Delsarte–Yudin bounds for 93 axes on ℝP³ with the logarithmic repulsion −ln r

N = 93 undirected axes in ℝ⁴ act as classical particles. Two at an angle θ have the distance r = sin θ. (As unit quaternions they are orientations of a rigid body, and θ is half the rotation angle.) The energy E sums −ln r over all 4278 pairs, and E₀ is its minimum.

Bounds are rounded outwards (lower ones down, upper ones up). Gaps come from the printed bounds.

With t = cos²θ, a pair has f(t) = −½ ln(1 − t). The zonal polynomials of ℝP³ are P₁ = (4t − 1)/3, P₂ = (16t² − 12t + 1)/5, P₃ = (64t³ − 80t² + 24t − 1)/7, P₄ = (256t⁴ − 448t³ + 240t² − 40t + 1)/9, P₅ = (1024t⁵ − 2304t⁴ + 1792t³ − 560t² + 60t − 1)/11, … By the addition theorem, each structure factor S_k = 1 + (2/93) Σ_pairs P_k(t) is a sum of squares. For h = Σ c_k P_k,
E = 4324.5 c₀ − 46.5 h(1) + Σ_pairs (f − h) + 46.5 Σ_(k≥1) c_k S_k,
so E₀ ≥ 4324.5 c₀ − 46.5 h(1) if h ≤ f and c₁, c₂, … ≥ 0.

Where should h touch f? The uniform moments are ⟨t^j⟩ = 1/4, 1/8, 5/64, 7/128, 21/512, 33/1024, 429/16384, … If S₁ to S_m vanished, a particle's 92 partners would have Σ t^j = 93⟨t^j⟩ − 1 = 89/4, 85/8, 401/64, 523/128, 1441/512, 2045/1024, 23513/16384, … up to j = m. Rule m, the Gauss or Radau quadrature for these sums, puts w partners at each root t of a polynomial. As f's derivatives are nonnegative, its Hermite interpolant there is an h ≤ f. Each has c_k ≥ 0, and proves E₀ ≥ 46.5 Σ w f. The last column is the rule's own 1 + Σ w P_(m+1)(t), which no real configuration can make negative. All entries are calculated from the unrounded t and w.
m | polynomial | t (w) | f(t) | lower bound | S_(m+1)
1 | 368t − 89 | 0.242 (92) | 0.1384 | 592 | −17
2 | t(178t − 85) | 0 (45.41), 0.478 (46.59) | 0, 0.3246 | 703.2 | −11
3 | 1328t² − 936t + 73 | 0.089 (65.33), 0.616 (26.67) | 0.04678, 0.4779 | 734.7 | −7.2
4 | t(1168t² − 1072t + 183) | 0 (29.48), 0.227 (45.14), 0.691 (17.39) | 0, 0.1285, 0.5874 | 744.73 | −4.3
5 | 3712t³ − 4080t² + 1056t − 37 | 0.041 (46.49), 0.331 (32.23), 0.726 (13.28) | 0.02115, 0.2012, 0.6480 | 747.462 | −1.1
6 | t(592t³ − 696t² + 210t − 13) | 0 (16.1), 0.083 (35.27), 0.360 (28.06), 0.732 (12.57) | 0, 0.04346, 0.2234, 0.6586 | 747.728 | 4.5
At m = 7, 256t⁴ − 240t² + 80t − 3 has a root outside (0, 1). Rule 6 has S₈ = 2.7, S₉ = −4.1, S₁₀ = 3.4, S₁₁ = −0.25, S₁₂ = 1.9.

For an explicit h of degree 4, round the nodes to 0, 0.2, 0.2, 0.7, 0.7 (doubled where h is tangent). Calculated unrounded and shown to 5 decimals, f's divided differences are
order 0: 0, 0.11157, 0.11157, 0.60199, 0.60199
order 1: 0.55786, 0.625, 0.98083, 1.66667
order 2: 0.33571, 0.71166, 1.37167
order 3: 0.53708, 1.32003
order 4: 1.11851
h = 0.55786t + 0.33571t(t − 0.2) + 0.53708t(t − 0.2)² + 1.11851t(t − 0.2)²(t − 0.7)
= 0.48088t + 0.4788t² − 0.69329t³ + 1.11851t⁴
= 0.18708 + 0.70452 P₁ + 0.31573 P₂ + 0.13826 P₃ + 0.03932 P₄.
Here f − h = t(t − 0.2)²(t − 0.7)² f⁽⁵⁾(ξ)/120 ≥ 0, h(1) = 1.38491 and E₀ ≥ 744.6.

Rule 6 violates S₉ ≥ 0. Linear programs go further, with h ≤ f proved in interval arithmetic.
degree | k > 6 held at S_k ≈ 0 | nearest shells t (w) with w ≥ 0.01, uncertified | lower bound | next S_k ≤ −0.002 (k ≤ 22) | seconds
9 | 9 | 0.152 (19.04), 0.375 (24.89), 0.733 (12.4) | 747.761 | S₁₀ = −1.8 | 0.06
10 | 9, 10 | 0.234 (16.07), 0.395 (19.51), 0.734 (12.26) | 747.780 | S₁₃ = −1.0 | 0.06
13 | 9, 10, 13 | 0.243 (16.08), 0.397 (18.78), 0.734 (12.25) | 747.781 | S₁₆ = −0.89 | 0.07
16 | 9, 10, 13, 16 | 0.246 (15.97), 0.398 (18.56), 0.734 (12.25) | 747.781 | – | 0.07

The best of 1000 numerical descents has, numerically, 49 kinds of site, with t from 0 to 0.789. Its verified energy gives 747.781 ≤ E₀ ≤ 748.073. Random positions average 826.28, so the correlation energy (the amount that the upper bound saves) is 78.21. Relative to the correlation energy, the gap is 200% at degree 1, 57% at 2, 17% at 3, 4.3% at 4, 0.78% at 5, 0.44% at 6, 0.40% at 9, 0.37% at 10, 0.37% at 13 and 0.37% at 16.

Of the remaining gap of 0.292, Σ (f − h) supplies 30.9% (all shares are uncertified, and from unrounded values). Here the trial's pairs are assigned to the relaxed optimum's nearest shell in t:
r | partners, relaxed | partners, trial | share of gap
0.515 | 12.2 | 12.52 | 28.4%
0.776 | 18.6 | 17.96 | 2.2%
0.868 | 16.0 | 16.15 | 0.2%
0.965 | 19.4 | 18.88 | 0.1%
0.984 | 18.6 | 15.48 | under 0.1%
1.000 | 7.27 | 11.01 | under 0.1%
The S_k supply 69.1%, with 3.6% from those that the next table leaves out. Forbidding P_k at degree 16 adds the last column to the relative gap. A 0 means zero within the solvers' tolerance.
k | c_k | relaxed S_k | trial S_k | share of gap | loss
1 | 0.722 | 0 | 5.0×10⁻⁷ | under 0.1% | 786%
2 | 0.348 | 0 | 0.00013 | 0.7% | 166%
4 | 0.0856 | 0 | 0.0020 | 2.8% | 15%
5 | 0.0314 | 0 | 0.012 | 5.9% | 3.5%
6 | 0.00688 | 0 | 0.50 | 54.7% | 0.054%
7 | 0 | 5.1 | 4.1 | 0% | 0
8 | 0 | 0.29 | 0.58 | 0% | 0
9 | 0.000562 | 0 | 0.16 | 1.4% | 0.059%

No slack term can exceed the gap, so a ground state has every r ≥ 0.18 (by interval bounds on the last f − h; the trial's least is 0.459) and S₁ ≤ 0.292/(46.5c₁) ≤ 0.0087.